Testing six moments of three qubits

X, Y, Z are Pauli matrices. Does any state have these means?
  (a) ⟨X₁⟩ = 0.5, ⟨X₁X₂⟩ = −0.3, ⟨Y₁Y₃⟩ = −0.5, ⟨Z₂Z₃⟩ = −0.9, ⟨Y₁X₂Y₃⟩ = −0.3, ⟨Y₁Y₂X₃⟩ = 0.7
  (b) ⟨X₁⟩ = 0, ⟨X₁X₂⟩ = 0.2, ⟨Y₁Y₃⟩ = 0.1, ⟨Z₂Z₃⟩ = 0.9, ⟨Y₁X₂Y₃⟩ = 0.2, ⟨Y₁Y₂X₃⟩ = −0.4
  (c) ⟨X₁⟩ = 0.4, ⟨X₁X₂⟩ = −0.8, ⟨Y₁Y₃⟩ = 0, ⟨Z₂Z₃⟩ = −0.4, ⟨Y₁X₂Y₃⟩ = 0.4, ⟨Y₁Y₂X₃⟩ = −0.8
  (d) ⟨X₁⟩ = −0.4, ⟨X₁X₂⟩ = −0.4, ⟨Y₁Y₃⟩ = 0.8, ⟨Z₂Z₃⟩ = −0.4, ⟨Y₁X₂Y₃⟩ = −0.2, ⟨Y₁Y₂X₃⟩ = 0.4

(a) For A = x₁·X₁X₃ + x₂·X₂X₃ + x₃·Z₁Z₃ + x₄·iY₁Z₃ + x₅·Y₂Y₃ with real x, every state has ⟨A†A⟩ = xᵀMx ≥ 0. Here Mᵢⱼ is the real part of ⟨Oᵢ†Oⱼ⟩, for the operators O in A:
  M₁₁ = 1; M₁₂ = ⟨X₁X₂⟩; M₁₃ = −⟨Y₁Y₃⟩; M₁₄ = 0; M₁₅ = 0
  M₂₂ = 1; M₂₃ = 0; M₂₄ = ⟨Y₁X₂Y₃⟩; M₂₅ = −⟨Z₂Z₃⟩
  M₃₃ = 1; M₃₄ = ⟨X₁⟩; M₃₅ = 0
  M₄₄ = 1; M₄₅ = −⟨Y₁Y₂X₃⟩
  M₅₅ = 1
With the given numbers, M = [[1, −0.3, 0.5, 0, 0], [−0.3, 1, 0, −0.3, 0.9], [0.5, 0, 1, 0.5, 0], [0, −0.3, 0.5, 1, −0.7], [0, 0.9, 0, −0.7, 1]]. No principal 2 × 2 minor is negative. Completing squares,
  10xᵀMx = (5/2)(x₁ + 2x₃ + x₄)² + (1/10)(9x₂ − 7x₄ + 10x₅)² + (1/30)(15x₁ − 6x₂ − 5x₄)² + (1/70)(7x₂ + 23x₄)² − (608/105)x₄².

The squared forms are independent, so a negative coefficient makes xᵀMx negative for some x, and no state has these means. For example, A = 2X₂X₃ + Z₁Z₃ − 2iY₁Z₃ − 3Y₂Y₃ demands 18 − 8⟨Y₁X₂Y₃⟩ + 12⟨Z₂Z₃⟩ − 4⟨X₁⟩ − 12⟨Y₁Y₂X₃⟩ ≥ 0, but 18 − 8·(−0.3) + 12·(−0.9) − 4·0.5 − 12·0.7 = −0.8.

(b) With the given numbers, M = [[1, 0.2, −0.1, 0, 0], [0.2, 1, 0, 0.2, −0.9], [−0.1, 0, 1, 0, 0], [0, 0.2, 0, 1, 0.4], [0, −0.9, 0, 0.4, 1]]. Completing squares,
  10xᵀMx = (1/10)(−x₁ + 10x₃)² + (1/990)(99x₁ + 20x₂)² + (2/5)(x₂ + 5x₄ + 2x₅)² + (7/30)(−7x₂ + 6x₅)² − (443/198)x₂².

No state has these means: A = 2X₂X₃ − iY₁Z₃ + 2Y₂Y₃ demands 9 − 4⟨Y₁X₂Y₃⟩ − 8⟨Z₂Z₃⟩ + 4⟨Y₁Y₂X₃⟩ ≥ 0, but 9 − 4·0.2 − 8·0.9 + 4·(−0.4) = −0.6.

(c) With the given numbers, M = [[1, −0.8, 0, 0, 0], [−0.8, 1, 0, 0.4, 0.4], [0, 0, 1, 0.4, 0], [0, 0.4, 0.4, 1, 0.8], [0, 0.4, 0, 0.8, 1]]. Completing squares,
  5xᵀMx = (1/5)(5x₁ − 4x₂)² + (1/5)(5x₃ + 2x₄)² + (1/5)(2x₂ + 4x₄ + 5x₅)² + (1/25)(5x₂ + 2x₄)² + (21/25)x₄².

No square has a negative coefficient, which proves nothing by itself. But the means are those of |↑↑↑⟩ − |↑↑↓⟩ − 2|↑↓↑⟩ + |↓↑↑⟩ + |↓↑↓⟩ − |↓↓↑⟩ + |↓↓↓⟩ (with Z = 1 on ↑), of squared norm 10.

(d) With the given numbers, M = [[1, −0.4, −0.8, 0, 0], [−0.4, 1, 0, −0.2, 0.4], [−0.8, 0, 1, −0.4, 0], [0, −0.2, −0.4, 1, −0.4], [0, 0.4, 0, −0.4, 1]]. Completing squares,
  5xᵀMx = (1/5)(5x₁ − 2x₂ − 4x₃)² + (1/5)(2x₂ − 2x₄ + 5x₅)² + (1/45)(−8x₂ + 9x₃ − 10x₄)² + (89/45)(x₂ − x₄)².

The means pass, and are those of |↑↑↑⟩ + 3|↑↑↓⟩ + 2|↓↑↑⟩ − 2|↓↑↓⟩ − |↓↓↑⟩ − |↓↓↓⟩, of squared norm 20.